Rydberg blockade on a 26-site patch of the maple-leaf lattice, at detuning Δ = 2

26 atoms sit on a triangular grid of spacing 1 (dots are empty):
 .   .   1   2   3   .
   .   4   5   6   7   .
 .   .   8   .   9  10
   .  11  12  13  14  15
16  17  18  19  20   .
  21  22   .  23  24   .
 .  25  26   .   .   .
A radius of 1.3 blockades 51 pairs. No such pair may be doubly excited. In units of half the Rabi frequency, H = −Σ σˣᵢ − Δk on the allowed configurations, where k counts excited atoms and Δ = 2. Bound the lowest energy E₀.

Bounds, including those on Hψ/ψ, ⟨k⟩ and the cliques' levels, are rounded outwards (lower ones down, upper ones up). Widths come from the printed bounds.

Keeping the blockade only inside the cliques {1,4,5}, {2,3,6}, {7,9}, {8,11}, {10,14,15}, {12,13,19}, {16,17,21}, {18}, {20,23,24}, {22,25,26} enlarges the space, which can only lower the energy. Each clique is then a superatom whose drive grows as √size, with lowest level −(2 + √(4 + 4×3))/2 = −3, −(2 + √(4 + 4×2))/2 > −2.733 and −(2 + √(4 + 4×1))/2 > −2.415, so E₀ ≥ −7×3 − 2×2.733 − 2.415 = −28.881.

Off-diagonal elements are ≤ 0, so E₀ ≥ min Hψ/ψ for any ψ > 0 (Barta). The N(k) configurations with k excitations leave at most F(k) atoms free to be excited. Take ψ = 1ᵏ. Then Hψ/ψ (last column) is lowest for an excited set that leaves the most free:
k | N | such a set | its free atoms | F | −k − 2k − F ≥
0 | 1 | {} | {1…26} | 26 | −26
1 | 26 | {15} | {1…9,11,12,13,16…26} | 23 | −26
2 | 274 | {15,16} | {1…9,11,12,13,18,19,20,22…26} | 20 | −26
3 | 1516 | {3,9,15} | {1,4,5,8,11,12,16…26} | 17 | −26
4 | 4778 | {1,3,9,15} | {8,11,12,16…26} | 14 | −26
5 | 8732 | {1,3,8,9,15} | {16…26} | 11 | −26
6 | 9032 | {1,3,8,9,15,16} | {18,19,20,22…26} | 8 | −26
7 | 4911 | {1,3,8,9,15,19,24} | {16,17,21,22,25,26} | 6 | −27
8 | 1189 | {1,3,8,9,15,16,18,25} | {20,23,24} | 3 | −27
9 | 89 | {1,3,8,9,15,16,18,20,25} | {} | 0 | −27
So this ψ gives E₀ ≥ −27.00. From above, ψ = 1.4ᵏ weights the rows by N×1.96ᵏ ≈ 1, 51.0, 1053, 11,415, 70,513, 252,577, 512,059, 545,711, 258,959, 37,992. The unrounded weights give ⟨k⟩ ≥ 6.440, so E₀ ≤ −(2 + 2/1.4)⟨k⟩ ≤ −22.08.

Now let ψ be any function of k. Barta gives E₀ ≥ −26.62 if every ratio r(k) = ψ(k+1)/ψ(k) has F(k)r(k) ≤ 26.62 − 2k − k/r(k−1). Rounding each down:
  r(0) = 26.62/26 → 1.023
  r(1) = (26.62 − 2 − 1/1.023)/23 → 1.027
  r(2) = (26.62 − 4 − 2/1.027)/20 → 1.033
  r(3) = (26.62 − 6 − 3/1.033)/17 → 1.042
  r(4) = (26.62 − 8 − 4/1.042)/14 → 1.055
  r(5) = (26.62 − 10 − 5/1.055)/11 → 1.08
  r(6) = (26.62 − 12 − 6/1.08)/8 → 1.133
  r(7) = (26.62 − 14 − 7/1.133)/6 → 1.073
  r(8) = (26.62 − 16 − 8/1.073)/3 → 1.054
and finally 26.62 − 18 − 9/1.054 ≈ 0.081 ≥ 0. This is a tridiagonal eigenproblem with squared off-diagonals (k+1)F(k) = 26, 46, 60, 68, 70, 66, 56, 48, 27. Rayleigh's upper bound replaces F(k) by its mean (k+1)N(k+1)/N(k), giving 26, 2²×274/26 ≈ 42.2, 3²×1516/274 ≈ 49.8, 4²×4778/1516 ≈ 50.4, 5²×8732/4778 ≈ 45.7, 6²×9032/8732 ≈ 37.2, 7²×4911/9032 ≈ 26.6, 8²×1189/4911 ≈ 15.5, 9²×89/1189 ≈ 6.06.

Barta's and Rayleigh's bounds, each optimized separately, with parameters counted after symmetry and widths relative to the 5.5464 that driving provably gains below −18:
  ψ(k), from the two tridiagonal eigenvalues (9 parameters): [−26.6101, −22.1937], 80%
  a factor per excited atom (26 parameters, 0.4 s): [−26.3946, −23.4252], 54%
  × a function of k (34 parameters, 1 s): [−25.7769, −23.4283], 42%
  × a factor per free atom (56 parameters, 5 s): [−24.2634, −23.5117], 14%
  × pair factors at distance 2 in the blockade graph (111 parameters, 58 s): [−24.0648, −23.5173], 9.9%
  eigenvector (all 30,548 configurations, 0.2 s): [−23.5465, −23.5464]

Eigenvectors also give E₀ ≥ −21.8172 at Δ = 1.75 and −25.3548 at 2.25. By concavity in Δ, the ground state's ⟨k⟩ lies between 4(23.5464 − 21.8172) = 6.9168 and 4(25.3548 − 23.5464) = 7.2336.